A Peierls distortion of the infinite-U Hubbard model on the tetramerized chain at n = 1/4

Spin-½ electrons move on an infinite one-dimensional lattice with sites A, B, C and D in each cell, and the operators c are projected so that no site is doubly occupied. Each cell's bonds, with the far end's cell offset in brackets, are of three types:
  α (in tetramers): A–B, C–D, with t = 1
  β (in tetramers): B–C, with t = 1
  γ (between tetramers): D–A(1), with t = 0.3
Each site has two bonds.

  H = −Σ_bonds t T_ij,

with T_ij = Σ_σ (c†_iσ c_jσ + h.c.) and n_i = n_i↑ + n_i↓. There are n = 1/4 electrons per site, or 1 per cell, and e is the ground-state energy per site. A static distortion multiplies t by 1 + u on A–B, and by 1 − u on C–D, at an elastic cost Ku² per site, with |u| ≤ 1. For which K does the minimum of Φ = e(u) + Ku² provably lie at u ≠ 0, and where?

Bounds on e, Φ and |u| are rounded outwards (lower ones down, upper ones up), and the limits on K down; a tiny safety margin can shift even round values. Gaps come from the printed numbers.

Lower bounds come from Anderson's argument. In a symmetry-averaged state equivalent terms have equal means, so one cell of H − μ Σ n_i has the same mean as any cluster operator h with the same total coefficient for each type of term. That mean is at least the lowest level of h over all particle numbers. The equivalent sites are A ~ D and B ~ C. At u ≠ 0 only the symmetries that keep the distortion count, so some types split. The coefficients are optimized on the sites A0 B0 C0 D0 A1, and then on A0 B0 C0 D0 A1 B1 C1 D1 A2, there with T_ij and S_i·S_j allowed on further pairs (S_i the spin at i), in 2 s a point. Sites are named by position, so B1 is site B of cell 1. Upper bounds are from matrix-product states of bond dimension up to 24. The gap between the two is given relative to the energy 0.4080 that the undistorted trial state gains over uncorrelated sites, filled at random. These have energy 0.

At u = 0, with sites numbered from 1 as listed, the coefficients on five sites, at μ = −1.05, round to
  h = −0.68 T_12 − 1.32 T_34 − T_23 − 0.3 T_45 + 0.47 n_1 + 1.56 n_4 + 0.07 n_5 + 0.85 n_2 + 1.25 n_3.
With 0, 1, 2, … electrons the lowest levels are about 0.00, −0.597, −0.594, −0.23, 1.20, 4.20. The proved minimum gives e ≥ [−0.5975 − 1.05]/4 ≥ −0.4119. A separate certificate, not shown, has less rounded coefficients, and its own minimum over all particle numbers gives −0.4118.

At u = 0.5, the coefficients on five sites, at μ = −1.617, round to
  h = −1.5 T_12 − T_23 − 0.5 T_34 − 0.3 T_45 + 1.563 n_1 + 0.054 n_5 + 1.617 n_2 + 1.617 n_3 + 1.617 n_4.
The levels are about 0.00, −0.231, −0.230, 1.00, 3.04, 6.47. The proved minimum gives e ≥ [−0.2309 − 1.617]/4 ≥ −0.4620.

The table's other lower bounds, including all those on 9 sites, come from separate certificates that are not shown. Unless stated otherwise, what follows uses the better lower bound in each row.
u | lower bound, 5 sites | lower bound, 9 sites | upper bound | gap
0 | −0.4118 | −0.4086 | −0.4080 | 0.15%
0.1 | −0.4146 | −0.4111 | – | –
0.2 | −0.4214 | −0.4184 | −0.4180 | 0.098%
0.3 | −0.4320 | −0.4296 | −0.4293 | 0.074%
0.4 | −0.4458 | −0.4440 | −0.4438 | 0.049%
0.5 | −0.4620 | −0.4607 | −0.4605 | 0.049%
0.6 | −0.4801 | −0.4792 | −0.4790 | 0.049%
0.8 | −0.5200 | −0.5196 | −0.5195 | 0.025%
1 | −0.5631 | −0.5631 | – | –

The lattice distorts if some trial state has Φ below the lower bound at u = 0:
  u = 0.2: (−0.4086 + 0.4180)/0.2² proves it for K < 0.235
  u = 0.3: (−0.4086 + 0.4293)/0.3² proves it for K < 0.230
  u = 0.4: (−0.4086 + 0.4438)/0.4² proves it for K < 0.220
  u = 0.5: (−0.4086 + 0.4605)/0.5² proves it for K < 0.207
  u = 0.6: (−0.4086 + 0.4790)/0.6² proves it for K < 0.195
  u = 0.8: (−0.4086 + 0.5195)/0.8² proves it for K < 0.173
So u ≠ 0 for every K < 0.235. The bound from five sites would reach K < 0.200. If the trial energy at u = 0 were exact, the limit would be 0.250.

A symmetry reverses u, and e is concave in u since H is linear in it. So between grid points e lies above the chords of the lower bounds. At K = 0.19 the best trial state has Φ ≤ −0.4438 + 0.19 × 0.4² ≤ −0.4134.
range of u | slope of the chord | Φ is at least | verdict
0 to 0.1 | −0.025 | −0.4095 | excluded
0.1 to 0.2 | −0.073 | −0.4109 | excluded
0.2 to 0.3 | −0.112 | −0.4126 | excluded
0.3 to 0.4 | −0.144 | −0.4137 | possible
0.4 to 0.5 | −0.167 | −0.4139 | possible
0.5 to 0.6 | −0.185 | −0.4132 | excluded
0.6 to 0.8 | −0.202 | −0.4108 | excluded
0.8 to 1 | −0.2175 | −0.3980 | excluded
Solving for the crossings, and rounding outwards, leaves 0.34 ≤ |u| ≤ 0.5.

At K = 0.13, u = 0.8 gives Φ ≤ −0.4363, which leaves 0.74 ≤ |u| ≤ 0.89. At K = 0.4, u = 0 gives Φ ≤ −0.4080, which leaves |u| ≤ 0.09. At K = 1, u = 0 gives Φ ≤ −0.4080, which leaves |u| ≤ 0.04.